Relaxation rate of a kinetically constrained spin chain

In equilibrium the sites of an infinite chain independently hold 0 or 1, with probabilities 1/3 and 2/3. Site i is redrawn at rate 1 in the surroundings 0·11, 1·10, 1·11 (the dot is site i), and is frozen otherwise. Bound the generator's gap Δ.

All bounds are rounded outwards (lower ones down, upper ones up). The percentage width comes from the printed bounds, as does the percentage after “at least”, which is rounded down.

Minus the generator is H = Σhᵢ, where hᵢ = g(1 − average over site i), and the rate g depends on the context, which is written with a dot for that site. A site with 11 on its right is always mobile, so that string can spread to free any site, and only constants are invariant.

On 2 free sites (in parentheses) between fixed ones, the nonzero blocks of H are
0(00,01,10,11)11 (and 1 more with this spectrum): [[2,−2,0,0], [−1,3,0,−2], [0,0,2,−2], [0,−1,−1,2]]/3, characteristic polynomial x(x − 1)(3x² − 6x + 2), eigenvalues 0, (3 − √3)/3, 1, (3 + √3)/3
0(01,10,11)10 (and 1 more with this spectrum): [[2,0,−2], [0,2,−2], [−1,−1,2]]/3, eigenvalues 0, 2/3, 4/3
1(01,11)00 (and 1 more with this spectrum): [[2,−2], [−1,1]]/3, eigenvalues 0, 1

On 3 free sites, the slowest blocks of H are
0(000,001,010,011,100,101,110,111)11: [[2,−2,0,0,0,0,0,0], [−1,3,0,−2,0,0,0,0], [0,0,2,−2,0,0,0,0], [0,−1,−1,4,0,0,0,−2], [0,0,0,0,2,−2,0,0], [0,0,0,0,−1,3,0,−2], [0,0,0,0,0,0,2,−2], [0,0,0,−1,0,−1,−1,3]]/3, characteristic polynomial x(x − 1)(3x² − 6x + 2)(27x⁴ − 108x³ + 135x² − 60x + 8), eigenvalues 0, 0.238, (3 − √3)/3, 0.508, 1, …
0(001,010,011,101,110,111)10: [[2,0,−2,0,0,0], [0,2,−2,0,0,0], [−1,−1,4,0,0,−2], [0,0,0,2,0,−2], [0,0,0,0,2,−2], [0,0,−1,−1,−1,3]]/3, eigenvalues 0, 1/3, 2/3 (×2), 4/3, 2
1(000,001,010,011,100,101,110,111)11: [[2,−2,0,0,0,0,0,0], [−1,3,0,−2,0,0,0,0], [0,0,4,−2,0,0,−2,0], [0,−1,−1,4,0,0,0,−2], [0,0,0,0,2,−2,0,0], [0,0,0,0,−1,3,0,−2], [0,0,−1,0,0,0,3,−2], [0,0,0,−1,0,−1,−1,3]]/3, characteristic polynomial x(x − 1)²(3x² − 6x + 2)(9x³ − 36x² + 39x − 8), eigenvalues 0, 0.266, (3 − √3)/3, 1 (×2), 1.48, …

Upper bounds. A test function Σₓe^(ikx)uₓ gives Δ ≤ f/S, its Dirichlet form over its variance, per site. Below, [w] is 1 where the string w occurs and 0 elsewhere. For u = [000000] at k = 0, f sums probability × rate × |change|² over one direction of each move that contributes: 00000(1→0)11 8/6561 × 1/3 × 1. S is the Fourier sum of the covariances at all distances, and both come from unrounded values. The best few distinct bounds from each length of string, with k the best multiple of π/2 or π/3 for each u:
u | mean | covariance at distance 0, 1, … | k | S | f | Δ ≤
[0] | 1/3 | 2/9 | 0 | 2/9 | 32/243 | 16/27
[00] | 1/9 | 8/81, 2/81 | 0 | 4/27 | 8/243 | 2/9
[10] | 2/9 | 14/81, −4/81 | π | 22/81 | 8/81 | 4/11
[000] | 1/27 | 26/729, 8/729, 2/729 | 0 | 46/729 | 8/729 | 4/23
[100] | 2/27 | 50/729, −4/729, −4/729 | π/2 | 58/729 | 16/729 | 8/29
[0000] | 1/81 | 80/6561, 26/6561, 8/6561, 2/6561 | 0 | 152/6561 | 8/2187 | 3/19
[00000] | 1/243 | 242/59049, 80/59049, 26/59049, 8/59049, … | 0 | 158/19683 | 8/6561 | 12/79
[000000] | 1/729 | 0.00137, 0.000455, 80/531441, 26/531441, … | 0 | 1444/531441 | 8/19683 | 54/361
Optimizing u on 2, 3, 7, 9 sites (2, 4, 64, 256 parameters, 0.2 s) gives Δ ≤ 2/9, 0.162, 0.0849, 0.0737 at k = 0.

Lower bounds. Let εₘ be the least nonzero level of m consecutive terms with the worst fixed boundary. Terms more than 2 apart commute, so their products are ≥ 0, and ‖h‖ ≤ 1. Squaring the block and adding its translates, as Knabe did, then gives Δ ≥ (mεₘ − 2²)/(m − 2), which no length below makes positive. More flexibly, a semidefinite program makes Σᵢⱼhᵢhⱼ/(m − |i − j|) − γΣhᵢ/m + Y⊗1 − 1⊗Y ≥ 0 on the block, where Y acts on the excited states of m − 1 terms, within each class of strings that they connect. Over all translates Y cancels and only distant products are missing, so H² ≥ γH and Δ ≥ γ.
m | largest matrix | εₘ ≥ | that boundary | unknowns in Y | γ | seconds
3 | 8 | 0.2378 | 0…11 | 20 | fails (≈ −0.19) | 0.01
4 | 16 | 0.1648 | 0…11 | 100 | 0.00328 | 0.05
5 | 32 | 0.1267 | 0…11 | 447 | 0.0276 | 0.1
6 | 64 | 0.1058 | 0…11 | 1891 | 0.0371 | 2
7 | 128 | 0.0930 | 0…11 | 7783 | 0.0421 | 78
8 | 256 | 0.0844 | 0…11 | – | not run | 0.1

What mattered at m = 6. Each version of that inequality is limited by a worst block state (uncertified), whose products at distance 0, 1, … add up to about the best γ, in units of its energy. With Y = 0 it has 14, 20, 24, 23, 11, 8% of its energy on successive terms, whereas Y forces equal shares.
version | % of its energy in the leading contexts | products by distance | γ
Y = 0 | 0·11: 76, 1·11: 21, 1·10: 3 | 1.000, −0.613, −0.615, 0.081, 0.005, 0.001 | none
no products beyond distance 2 | 0·11: 69, 1·11: 25, 1·10: 6 | 1.000, −0.629, −0.468 | none
full | 0·11: 77, 1·11: 19, 1·10: 4 | 1.0000, −0.6140, −0.4208, 0.0636, 0.0060, 0.0023 | 0.0371

So 0.0421 ≤ Δ ≤ 0.0737, a width of 43% of the upper bound. The level ε₈ exceeds Δ by at least 14%.